The Hartree–Fock weight in 3-borylpyridine, from energy moments

3-Borylpyridine, C₅H₆BN, is the planar ring N–CH–C(BH₂)–CH–CH–CH, numbered 1 to 6 in that order, with B7 on C3. The ring atoms lie on a circle in the yz plane, with z pointing from its centre to N1 and numbers increasing from +z towards +y, and outside bonds are radial (120° angles within substituents). It has N1–C2 = 1.33, C2–C3 = 1.42, C3–C4 = 1.41, C4–C5 = 1.39, C5–C6 = 1.40, C6–N1 = 1.33, C3–B7 = 1.55, C–H = 1.09 and B–H = 1.19 Å. Ĥ is the Coulomb Hamiltonian of 6 π electrons (42 more are frozen) in 7 orbitals: π₁² π₂² π₃² of Hartree–Fock (RHF) in cc-pVDZ, and the 4 virtual π combinations closest to the STO-3G space. Its rounded integrals define a finite-basis problem, not the continuum one. Energies are in mEh, with totals counted from E(RHF) = −271.971 Eh. The Fock levels are π₁ −542 (28% on N1), π₂ −385 (34% on C4), π₃ −352 (27% on C5), π₄ 142 (46% on B7), π₅ 216 (30% on C2), π₆ 295 (41% on B7) and π₇ 461 (24% on C3). Percentages are uncertified weights of orbitals on atoms and, below, of vectors in excitations i → a of the RHF determinant (only the largest are listed).

ψ is the lowest of 490 ¹A′ states (in Cs), with energy E₀. Bound w = |⟨Φ|ψ⟩|², for the RHF determinant Φ, from its Lanczos coefficients a_k (diagonal) and b_k, which encode its energy moments, and a sharp floor under the second level. Bounds are rounded outwards. Widths are taken from the printed bounds; other table entries, intermediate steps and diagnostics use unrounded values.

As exceptions, (V/D)², the share of the variance and the share of the slack come from the printed numbers.

The second ¹A′ level (26% π₂ → π₄), rounded down, is β = 164. A verified Cholesky factorization of Ĥ − β plus a rank-one term proves that only ψ lies below it (this step needs the whole matrix, and is not timed below). So w is Φ's whole weight below 164. These are the heaviest excitations in ψ, each with the norm V and mean energy D of its part of ĤΦ, and the first-order weight (V/D)² (all uncertified):
excitation | coupling V | energy D | (V/D)² | weight in ψ
π₂ π₃ → π₄ π₅ | 71 | 743 | 0.0091 | 0.010
π₂² → π₅² | 72 | 743 | 0.0094 | 0.0094
π₁ π₂ → π₅ π₇ | 68 | 1258 | 0.0029 | 0.0065
π₃² → π₄² | 47 | 675 | 0.0048 | 0.0054
π₂ π₃ → π₅ π₆ | 60 | 859 | 0.0049 | 0.0054

Their V² make up 39% of the variance, b₁² = 231.14². With a₁ = 0, Cantelli's inequality gives w ≥ 164²/(164² + 231.14²) ≈ 0.334. Next, a₂ = 873.70, so the Ritz values are 436.85 ∓ √(436.85² + 231.14²) = −57.38 and 931.08. As E₀ is below the first, averaging (Ĥ − 931.08)² in Φ gives w ≤ (231.14² + 931.08²)/988.46² ≈ 0.942 (Gauss). For the other side, the pivots of the Lanczos matrix minus β start from d₁ = −164, with d₂ = 873.70 − 164 + 231.14²/164 = 1035.5. Closing the chain with a* = β + b₂²/d₂ = 164 + 398.27²/1035.5 = 317.2 makes β an eigenvalue, with the levels −92.3, 164 and 1119.2 (Gauss–Radau) and the lowest eigenvector (1, −0.3994, 0.3885). No spectrum with these moments has less weight below β (Chebyshev–Markov–Stieltjes), so w ≥ 1/(1 + 0.3994² + 0.3885²) ≈ 0.763.

Repeating this for 9 steps (0.8 ms to find a_k and b_k), the lowest levels also enclose E₀ (Lehmann, Ritz). The last column uses the uncertified w = 0.90636:
k | a_k | b_k | d_k | a* | E₀ ≥ | E₀ ≤ | w ≥ | w ≤ | width/(1 − w)
1 | 0 | 231 | −164 | −162 | −325.8 | 0 | 0.334 | 1 | 7.1
2 | 874 | 398 | 1035 | 317 | −92.4 | −57.3 | 0.763 | 0.942 | 1.9
3 | 1220 | 637 | 903 | 613 | −74.0 | −65.4 | 0.859 | 0.920 | 0.65
4 | 1739 | 689 | 1126 | 585 | −69.4 | −67.4 | 0.893 | 0.911 | 0.19
5 | 1696 | 634 | 1110 | 526 | −68.30 | −67.90 | 0.9033 | 0.9076 | 0.046
6 | 1781 | 954 | 1255 | 889 | −68.11 | −67.98 | 0.9054 | 0.9070 | 0.017
7 | 1972 | 1047 | 1083 | 1176 | −68.063 | −68.014 | 0.90597 | 0.90662 | 0.0069
8 | 2374 | 937 | 1199 | 896 | −68.045 | −68.028 | 0.90620 | 0.90646 | 0.0028
9 | 2042 | 933 | 1146 | 923 | −68.0384 | −68.0327 | 0.906303 | 0.906398 | 0.0010

At k = 3, 78% of the slack is in the lower bound, whose spectrum puts 0.085 at 164. The true second level has 2.2×10⁻⁶, and the heaviest excited levels have 0.016 at 446 (19% π₃ → π₇), 0.014 at 463 (16% π₃² → π₄²) and 0.0067 at 550 (19% π₂ π₃ → π₅²), uncertified. Lowering β to 48 or −22 would leave w ≥ 0.741 or 0.362. Knowing E₀ = −68.04 would give Eckart's w ≥ 164/232.04 ≈ 0.706, and Gordon's w ≤ 1/(1 + (68.04/231.14)²) ≈ 0.921, and then [0.880, 0.910] at k = 2, [0.9000, 0.9071] at k = 3 and [0.9049, 0.9066] at k = 4.